Frustrating spins 1/2 on a pair of butterflies sharing a body site

All 7 sites have spin s = 1/2. H = Σ J Sᵢ·Sⱼ over 10 bonds:
J = 3 on 2–4, 2–5, 2–6, 2–7
J = 1 on 1–2, 2–3
J = x on 1–4, 1–5, 3–6, 3–7
As x rises from 0, bound the first point x* at which the ground state's total spin changes.

Bounds are rounded outwards (lower ones down, upper ones up), and the intercepts and slopes of the states' lines are rounded up. Percentages come from the printed bounds.

Write H = A + xB. For x ≤ 0, Lieb–Mattis applies to the sublattices {1,3…7} and {2}, of spins 6×1/2 = 3 and 1/2, so S = 5/2. Let E be the lowest energy with S = 5/2, and F that of the other 3 sectors. Certified diagonalization (<0.1 s) gives, at x = 0:
S | multiplets | energy ≥ | slope ⟨B⟩ ≤
1/2 | 14 | −4.001 | −1.499
3/2 | 14 | −4.501 | 0.001
5/2 | 6 | −4.873 | 0.961
7/2 | 1 | 3.499 | 1.001

Split B into solvable pieces, with S(…) summing spins:
  S₁·S(4,5) ≥ −(1/2)×(1 + 1) = −1; likewise S₃·S(6,7)
So B ≥ −2×1 = −2. By Weyl, F ≥ −4.501 − 2x while E's state at x = 0 gives E ≤ −4.872 + 0.961x, so x* ≥ 0.371/2.961 ≥ 0.125.

E and F are concave, so they lie above their chords and below their states' lines ⟨A⟩ + x⟨B⟩. The spin holds while one of E's lines is under F's chords, and has changed once one of F's lines is under E's chords. A coarse scan first finds the spin changed at x = 0.5, so start there.
x = 0.5: E ≥ −4.396 with line −4.87 + 0.952x, and F ≥ −4.865 (S = 1/2) with line −3.938 − 1.85x.
  −4.872 + 0.961x minus F's chord is −0.371 at 0 and 0.4735 at 0.5, so x* ≥ 0.5×0.371/0.8445 ≥ 0.21.
  −3.938 − 1.85x minus E's chord is 0.935 at 0 and −0.467 at 0.5, so x* ≤ 0.5×0.935/1.402 ≤ 0.34.
x = 0.3: E ≥ −4.586 with line −4.872 + 0.956x, and F ≥ −4.532 (S = 3/2) with line −4.473 − 0.192x.
  [0, 0.3] is safe: at worst, at 0.3, −4.585 < −4.532.
  −4.872 + 0.956x minus F's chord is −0.0532 at 0.3 and 0.471 at 0.5, so x* ≥ 0.3 + 0.2×0.0532/0.5242 ≥ 0.320.
  −3.938 − 1.85x minus E's chord is 0.093 at 0.3 and −0.467 at 0.5, so x* ≤ 0.3 + 0.2×0.093/0.56 ≤ 0.334.
x = 0.34: E ≥ −4.5475 with line −4.8719 + 0.9545x, and F ≥ −4.5722 (S = 1/2) with line −3.9607 − 1.798x.
  −4.8719 + 0.9545x minus F's chord is −0.05355 at 0.3 and 0.02483 at 0.34, so x* ≥ 0.3 + 0.04×0.05355/0.07838 ≥ 0.3273.
  −3.9607 − 1.798x minus E's chord is 0.0859 at 0.3 and −0.02452 at 0.34, so x* ≤ 0.3 + 0.04×0.0859/0.11042 ≤ 0.3312.
x = 0.33: E ≥ −4.5571 with line −4.872 + 0.9546x, and F ≥ −4.5542 (S = 1/2) with line −3.9622 − 1.7937x.
  [0.3, 0.33] is safe: at worst, at 0.33, −4.556 < −4.555.
  −4.872 + 0.9546x minus F's chord is −0.002782 at 0.33 and 0.024764 at 0.34, so x* ≥ 0.33 + 0.01×0.002782/0.027546 ≥ 0.3310.
  −3.9622 − 1.7937x minus E's chord is 0.002979 at 0.33 and −0.024558 at 0.34, so x* ≤ 0.33 + 0.01×0.002979/0.027537 ≤ 0.3311.

So 0.3310 ≤ x* ≤ 0.3311. The width is 0.030% of the lower end, and Weyl's bound reached 38% of that end. To first order in x, S = 1/2 would cross at (−4.001 + 4.873)/(0.961 + 1.499) ≈ 0.354. Classical spins start to cant near 0.429. Further diagonalization finds a ground state with S = 1/2 at x = 0.332, 0.5, 1, 1.5, 2, 3, 5 and 10.